The transverse-field Ising model on a sawtooth chain of 5 triangles, at Γ = 1

With Pauli matrices on 11 sites, H = C − Γ Σ Xᵢ and C = Σ J ZᵢZⱼ over 15 bonds:
J = 2 on 1–2, 3–4, 8–9, 10–11
J = 1 on 2–3, 4–5, 5–7, 7–8, 9–10
J = −1 on 1–3, 3–5, 5–6, 6–7, 7–9, 9–11
Bound the lowest energy E₀.

Bounds are rounded outwards (lower ones down, upper ones up), and the values g(b) are rounded down before they are summed. Errors come from the printed bounds.

C is least, −17, in 6 configurations, such as {1,3,5,8,10} down, which frustrates 5–6. So −17 − 11×1 = −28 ≤ E₀ ≤ −17. Give each site half of its bonds' energy, of size at most ½Σ|J|. Xᵢ anticommutes with that, so E₀ ≥ −√(1² + 1²) − 6×√(1² + 1.5²) − 2×√(1² + 2²) − 2×√(1² + 2.5²) ≥ −22.089.

No off-diagonal element is positive, so E₀ ≥ min Hψ/ψ over configurations, for any ψ > 0 (Barta). Take ψ = r^(C/2) with r = 0.667. If flipping site i raises C by 2bᵢ, then Hψ/ψ = Σ g(bᵢ) with g(b) = −b/2 − 0.667ᵇ, which is at least −2.633 at b = 5, −2.198 at 4, −1.797 at 3, −1.445 at 2, −1.167 at 1, −1 at 0, −1 at −1, −1.248 at −2, −1.87 at −3, −3.053 at −4, −5.075 at −5. The worst configuration at each value of C:
C | configurations | down spins of the worst | Hψ/ψ
−17 | 6 | {1,3,5,8,10} | 2g(5) + g(4) + 6g(3) + g(2) + g(0) ≥ −20.691
−13 | 26 | {2,4,6,8,10} | 2g(5) + 6g(3) + 2g(0) + g(−2) ≥ −19.296
−11 | 48 | {1,3,5,8} | g(5) + g(4) + 5g(3) + g(2) + g(0) + g(−1) + g(−3) ≥ −19.131
−9 | 44 | {1,3,6,8,10} | g(5) + 6g(3) + g(1) + g(0) + g(−2) + g(−4) ≥ −19.883
−7 | 160 | {1,5,8,10} | g(5) + g(4) + 3g(3) + 2g(1) + 2g(0) + g(−1) + g(−5) ≥ −20.631
−5 | 180 | {2,4,5,7,8,10} | 6g(3) + 2g(1) + g(−2) + 2g(−4) ≥ −20.47
−3 | 192 | {2,3,4,6,8,10} | g(5) + 3g(3) + 2g(1) + g(0) + g(−1) + 2g(−2) + g(−5) ≥ −19.929
−1 | 350 | {1,5,8} | g(4) + 2g(3) + 2g(1) + 2g(0) + 2g(−1) + g(−3) + g(−5) ≥ −19.071
1 | 288 | {1,5,7,8,10} | 3g(3) + 3g(1) + g(−1) + 2g(−2) + g(−4) + g(−5) ≥ −20.516
3 | 242 | {2,3,4,8,9,10} | g(2) + 4g(1) + 2g(0) + 2g(−1) + 2g(−5) ≥ −20.263
5 | 272 | {2,3,4,6,9,10} | 5g(1) + 2g(−1) + 2g(−2) + g(−4) + g(−5) ≥ −18.459
7 | 144 | {2,3,4,6,8,9,10} | 4g(1) + 2g(−1) + 3g(−2) + 2g(−5) ≥ −20.562
9 | 64 | {2,3,4,6} | 2g(1) + 3g(−1) + 3g(−2) + 2g(−3) + g(−5) ≥ −17.893
11 | 32 | {6} | 4g(−1) + 3g(−2) + 4g(−3) ≥ −15.224
So Barta's bound is E₀ ≥ −20.691.

The eigenvector certifies −19.59934 ≤ E₀ ≤ −19.59933. It has mean X ≈ 0.39, and weight ≈ 0.75 on the 6 minima of C. Optimized Barta and Rayleigh bounds, with sizes counted after symmetry, and errors from that upper end relative to the 2.59933 that it gains below −17:
  log ψ ∝ C (1 parameter): −20.677 (41%) and −18.964 (24%)
  a weight per bond (8 parameters, 0.1 s): −20.104 (19%) and −19.215 (15%)
  + ZᵢZⱼ at distance 2 (16 parameters, 0.3 s): −19.791 (7.4%) and −19.448 (5.8%)
  + all ZᵢZⱼ (30 parameters, 0.1 s): −19.768 (6.5%) and −19.541 (2.2%)
  + any function of each bᵢ (35 parameters, 0.5 s): −19.653 (2.1%) and −19.571 (1.1%)
Minimizing ⟨H⟩ subject only to ⟨O†O⟩ ≥ 0 needs no enumeration. It gives −20.031 (17%; 96 moments) with O spanned by 1 and single Paulis, −20.019 (16%; 204 moments) with bond ZZ too and −19.636 (1.4%; 1283 moments, 1 s) with all bond strings.

The two simple lower bounds at other fields, each retuned, with wC shared out among the sites and the rest bounded by C's minimum:
Γ | w | anticommutation ≥ | r | Barta ≥ | E₀ ≤
0.25 | 0.3 | −18.27 | 0.49 | −17.52 | −17.34
3 | 1 | −38.31 | 0.843 | −37.00 | −35.58
10 | 1 | −111.74 | 0.9501 | −111.13 | −110.70